Sharing out the kinetic energy in HeH₄⁵⁺ as a piece of the simple cubic lattice

Nuclei 1–5, of charges 1, 1, 2, 1, 1, are fixed at (0,0,1), (0,1,1), (1,1,1), (2,1,0) and (2,1,1). An electron in ℝ³, at distances r₁, …, r₅ from them, has H = −½Δ − 1/r₁ − 1/r₂ − 2/r₃ − 1/r₄ − 1/r₅ in atomic units. How well do fragments of fewer than 5 nuclei bound its ground energy E from below?

Bounds are rounded outwards (lower ones down, upper ones up). Gaps, and the percentages of them closed, come from the printed bounds.

The point group C₂ makes the sites within {1,4} and {2,5} equivalent. The distances are
site | to 1 | to 2 | to 3 | to 4 | to 5
1 | 0 | 1 | 1.41 | 2.45 | 2.24
2 | 1 | 0 | 1 | 2.24 | 2
3 | 1.41 | 1 | 0 | 1.41 | 1

If H is an average of Hamiltonians with charges on fewer sites, E is at least the average of their ground energies, since H's ground state is a trial state for each of these fragments. If each fragment's weight is shared among its images under C₂, it's enough to match the total charges 2 on {1,4}, 2 on {2,5} and 2 on {3}. Single atoms do best with charge 6 each and the weights 1/3, 1/3 and 1/3, which gives E ≥ −18. For more sites, a search with linear programs picks weights, and charges in steps of 0.5. Beyond pairs it skips some sets of sites, favouring the most spread out. Pairs are certified in spheroidal coordinates, larger fragments by Birman–Schwinger.

With nearest-neighbour pairs:
−½Δ − 4/r₁ − 2/r₂ (sites 1 apart) ≥ −10.049, weight 1/2
−½Δ − 2/r₂ − 4/r₃ (sites 1 apart) ≥ −10.049, weight 1/2
The charges add up: (1/2)(4) = 2 on {1,4}; (1/2)(2) + (1/2)(2) = 2 on {2,5}; (1/2)(4) = 2 on {3}. So E ≥ −(1/2)(10.049) − (1/2)(10.049) ≥ −10.049.

With all pairs:
−½Δ − 3/r₁ − 3/r₃ (sites 1.41 apart) ≥ −6.981, weight 2/3
−½Δ − 3/r₂ − 3/r₅ (sites 2 apart) ≥ −6.108, weight 1/3
The charges add up: (2/3)(3) = 2 on {1,4}; (1/3)(6) = 2 on {2,5}; (2/3)(3) = 2 on {3}. So E ≥ −(2/3)(6.981) − (1/3)(6.108) ≥ −6.690.

With triples:
−½Δ − 2/r₁ − 2/r₃ − 2/r₄ (sites 1.41, 2.45, 1.41 apart) ≥ −5.040, weight 1/2
−½Δ − 2/r₂ − 2/r₃ − 2/r₅ (sites 1, 2, 1 apart) ≥ −6.099, weight 1/2
The charges add up: (1/2)(4) = 2 on {1,4}; (1/2)(4) = 2 on {2,5}; (1/2)(2) + (1/2)(2) = 2 on {3}. So E ≥ −(1/2)(5.040) − (1/2)(6.099) ≥ −5.570.

With quadruples:
−½Δ − 1/r₁ − 0.5/r₂ − 2/r₃ − 1.5/r₄ (sites 1, 1.41, 2.45, 1, 2.24, 1.41 apart) ≥ −4.311, weight 1/10
−½Δ − 1.5/r₁ − 1/r₂ − 2/r₃ − 2/r₄ ≥ −5.613, weight 1/5
−½Δ − 1.5/r₁ − 1/r₂ − 2/r₃ − 1.5/r₅ (sites 1, 1.41, 2.24, 1, 2, 1 apart) ≥ −5.590, weight 7/10
The charges add up: (1/10)(2.5) + (1/5)(3.5) + (7/10)(1.5) = 2 on {1,4}; (1/10)(0.5) + (1/5)(1) + (7/10)(2.5) = 2 on {2,5}; (1/10)(2) + (1/5)(2) + (7/10)(2) = 2 on {3}. So E ≥ −(1/10)(4.311) − (1/5)(5.613) − (7/10)(5.590) ≥ −5.467.

All 5 nuclei together, with 11 Sturmian shells each, give −5.410 ≤ E ≤ −5.394 in 2.9 s. Gaps are measured from −5.394.
fragments | site sets tried | lower | gap/(−E) | previous gap closed | added time
atoms | 3 | −18 | 234% | – | –
nearest-neighbour pairs | 2 | −10.049 | 86% | 63% | 0.3 s
all pairs | 6 | −6.690 | 24% | 72% | 0.3 s
triples | 5 | −5.570 | 3.3% | 86% | 8.6 s
quadruples | 3 | −5.467 | 1.4% | 59% | 21 s

By weight, the chosen pairs are 1.61 apart, against 1.58 over all 10 pairs. Searching again without one pair and its equivalents takes −6.690 to −7.388 for {1,3} and −7.029 for {2,5}. The pair bound lets each fragment choose its own state, with these uncertified moments:
state | ⟨−½Δ⟩ | ⟨1/r⟩ at 1,4 | ⟨1/r⟩ at 2,5 | ⟨1/r⟩ at 3
{1,3}, charges 3, 3 | 3.93 | 1.82 | – | 1.82
{2,5}, charges 3, 3 | 4.13 | – | 1.71 | –
all 5 | 2.2 | 0.740 | 1.02 | 2.07
On average they pay 4.00 of kinetic energy for 10.7 of attraction, where the real state pays 2.2 for 7.6.

The nuclei repel by at least 10.63, so the −10.049 from nearest-neighbour pairs, unlike the atoms' bound, puts this geometry above −2, the energy of He⁺ and 4 distant bare nuclei.